Completing the square for a Mie (6, 4) potential in three dimensions

(a) A particle in three dimensions has H = −∇² + V with V = 36/r⁶ − 54/r⁴ (ħ²/2m = 1). E₀ is its lowest energy. Bound E₀ from below by factorizing H, and from above by a trial state.
(b) E₀ is its lowest energy with angular momentum ℓ = 1. The rest is as in (a).
(c) E₀ is its lowest energy with angular momentum ℓ = 2. The rest is as in (a).

Bounds are rounded outwards (lower ones down, upper ones up). Gaps, and the percentages by which bounds miss, come from the rounded numbers as printed.

(a) The ground state has no node, so work among radial states. Here ∇²ψ = ψ″ + 2ψ′/r, with weight r².

For real W(r), integrating ‖ψ′ + Wψ‖² by parts gives H = A†A + U, with A = d/dr + W and U = V + div W − W², where div W = W′ + 2W/r (it is enough to treat ψ that vanish near r = 0). As A†A ≥ 0, E₀ ≥ inf U, and a number lies under U if the difference can be written with no negative term.

With W = a, U = −a² + 2a/r − 54/r⁴ + 36/r⁶, and inf U is largest near a = 0.995. For W = 1,
  div W = 2/r and W² = 1
  U = −1 + 2/r − 54/r⁴ + 36/r⁶
  r⁶(U + 35/2) = 33r⁶/2 + 2r⁵ − 54r² + 36 = (r − 1)²(33r⁴/2 + 35r³ + 107r²/2 + 72r + 36) + r²/2 ≥ 0
so E₀ ≥ −35/2 = −17.5.

With W = b/r + a/r², U = (b − b²)/r² − 2ab/r³ − (a² + 54)/r⁴ + 36/r⁶, and inf U is largest near a = −12.4 and b = 11.6. For W = 57/(5r) − 61/(5r²),
  div W = 57/(5r²) and W² = 3249/(25r²) − 6954/(25r³) + 3721/(25r⁴)
  U = −2964/(25r²) + 6954/(25r³) − 5071/(25r⁴) + 36/r⁶
  r⁶(U + 22/3) = 22r⁶/3 − 2964r⁴/25 + 6954r³/25 − 5071r²/25 + 36 = (r − 1)²[(r − 8/5)²(22r²/3 + 572r/15 + 202/75) + 4(r − 7/3)² + 14r/375 + 9437/39375] + (972/175)(r − 61/54)² ≥ 0
so E₀ ≥ −22/3 > −7.34.

Upper bound. The mean energy of any trial state is at least E₀. Take ψ = φ = r^(23/2) e^(−10r), so that ψ′/φ = 23/(2r) − 10. Averaging over the normalized φ², ⟨rⁿ⁺¹⟩/⟨rⁿ⟩ = (n + 26)/20, so ⟨1/r⁶⟩ = 8000/15939, ⟨1/r⁴⟩ = 400/759, ⟨1/r²⟩ = 2/3 and ⟨1/r⟩ = 4/5. Then
  kinetic = ⟨100 − 230/r + 529/(4r²)⟩ = 100 − 184 + 529/6 = 25/6
  potential = ⟨−54/r⁴ + 36/r⁶⟩ = −7200/253 + 32000/1771 = −800/77
and E₀ ≤ 25/6 − 800/77 = −2875/462 < −6.22.

So −7.34 ≤ E₀ ≤ −6.22, a gap of 17% of the binding energy. Numerically (uncertified) E₀ ≈ −6.760. On the same scale the lower bounds −17.50 and −7.34 miss it by 159% and 8.6%, and the upper by 8.0%. In the numerical state, and for the last W, ⟨A†A⟩ makes up 15% of E₀ + 22/3 and ⟨U + 22/3⟩ the other 85%.

(b) Writing ψ = rYf(r), with Y a spherical harmonic, makes f a radial function in 5 dimensions, with ∇²f = f″ + 4f′/r and weight r⁴.

For real W(r), integrating ‖f′ + Wf‖² by parts gives H = A†A + U, with A = d/dr + W and U = V + div W − W², where div W = W′ + 4W/r (it is enough to treat f that vanish near r = 0).

With W = a, U = −a² + 4a/r − 54/r⁴ + 36/r⁶, and inf U is largest near a = 1.96. For W = 2,
  div W = 8/r and W² = 4
  U = −4 + 8/r − 54/r⁴ + 36/r⁶
  r⁶(U + 15) = 11r⁶ + 8r⁵ − 54r² + 36 = (r − 1)²(11r⁴ + 30r³ + 49r² + 68r + 32) + (r − 2)² ≥ 0
so E₀ ≥ −15.

With W = b/r + a/r², U = (3b − b²)/r² + (2a − 2ab)/r³ − (a² + 54)/r⁴ + 36/r⁶, and inf U is largest near a = −12.0 and b = 12.0. For W = 12/r − 191/(16r²),
  div W = 36/r² − 191/(8r³) and W² = 144/r² − 573/(2r³) + 36481/(256r⁴)
  U = −108/r² + 2101/(8r³) − 50305/(256r⁴) + 36/r⁶
  r⁶(U + 6) = 6r⁶ − 108r⁴ + 2101r³/8 − 50305r²/256 + 36 = (r − 1)²[r(r − 9/5)²(6r + 168/5) + (288/25)(r − 5/3)² + 161r/1000 + 3/31] + (21025/7936)(r − 176/145)² ≥ 0
so E₀ ≥ −6.

Upper bound. Take f = φ = r^(21/2) e^(−10r), so that f′/φ = 21/(2r) − 10. Averaging over the normalized φ², ⟨rⁿ⁺¹⟩/⟨rⁿ⟩ = (n + 26)/20, so ⟨1/r⁶⟩ = 8000/15939, ⟨1/r⁴⟩ = 400/759, ⟨1/r²⟩ = 2/3 and ⟨1/r⟩ = 4/5. Then
  kinetic = ⟨100 − 210/r + 441/(4r²)⟩ = 100 − 168 + 147/2 = 11/2
  potential = ⟨−54/r⁴ + 36/r⁶⟩ = −7200/253 + 32000/1771 = −800/77
and E₀ ≤ 11/2 − 800/77 = −753/154 < −4.88.

So −6.00 ≤ E₀ ≤ −4.88, a gap of 21% of the binding energy. Numerically (uncertified) E₀ ≈ −5.462. On the same scale the lower bounds −15.00 and −6.00 miss it by 175% and 9.8%, and the upper by 11%. In the numerical state, and for the last W, ⟨A†A⟩ makes up 15% of E₀ + 6 and ⟨U + 6⟩ the other 85%.

(c) Writing ψ = r²Yf(r), with Y a spherical harmonic, makes f a radial function in 7 dimensions, with ∇²f = f″ + 6f′/r and weight r⁶.

For real W(r), integrating ‖f′ + Wf‖² by parts gives H = A†A + U, with A = d/dr + W and U = V + div W − W², where div W = W′ + 6W/r (it is enough to treat f that vanish near r = 0).

With W = a, U = −a² + 6a/r − 54/r⁴ + 36/r⁶, and inf U is largest near a = 2.86. For W = 2,
  div W = 12/r and W² = 4
  U = −4 + 12/r − 54/r⁴ + 36/r⁶
  r⁶(U + 11) = 7r⁶ + 12r⁵ − 54r² + 36 = (r − 1)²(7r⁴ + 26r³ + 45r² + 64r + 20) + 9(r − 4/3)² ≥ 0
so E₀ ≥ −11.

With W = b/r + a/r², U = (5b − b²)/r² + (4a − 2ab)/r³ − (a² + 54)/r⁴ + 36/r⁶, and inf U is largest near a = −11.0 and b = 11.8. For W = 12/r − 45/(4r²),
  div W = 60/r² − 45/r³ and W² = 144/r² − 270/r³ + 2025/(16r⁴)
  U = −84/r² + 225/r³ − 2889/(16r⁴) + 36/r⁶
  r⁶(U + 11/3) = 11r⁶/3 − 84r⁴ + 225r³ − 2889r²/16 + 36 = (r − 1)²[r(r − 13/6)²(11r/3 + 209/9) + (125/12)(r − 9/5)² + 49r/324 + 119/60] + (3/80)(r − 8/3)² ≥ 0
so E₀ ≥ −11/3 > −3.67.

Upper bound. Take f = φ = r¹⁰ e^(−10r), so that f′/φ = 10/r − 10. Averaging over the normalized φ², ⟨rⁿ⁺¹⟩/⟨rⁿ⟩ = (n + 27)/20, so ⟨1/r⁶⟩ = 80000/207207, ⟨1/r⁴⟩ = 400/897, ⟨1/r²⟩ = 8/13 and ⟨1/r⟩ = 10/13. Then
  kinetic = ⟨100 − 200/r + 100/r²⟩ = 100 − 2000/13 + 800/13 = 100/13
  potential = ⟨−54/r⁴ + 36/r⁶⟩ = −7200/299 + 320000/23023 = −234400/23023
and E₀ ≤ 100/13 − 234400/23023 < −2.48.

So −3.67 ≤ E₀ ≤ −2.48, a gap of 39% of the binding energy. Numerically (uncertified) E₀ ≈ −3.042. On the same scale the lower bounds −11.00 and −3.67 miss it by 262% and 21%, and the upper by 18%. In the numerical state, and for the last W, ⟨A†A⟩ makes up 10% of E₀ + 11/3 and ⟨U + 11/3⟩ the other 90%.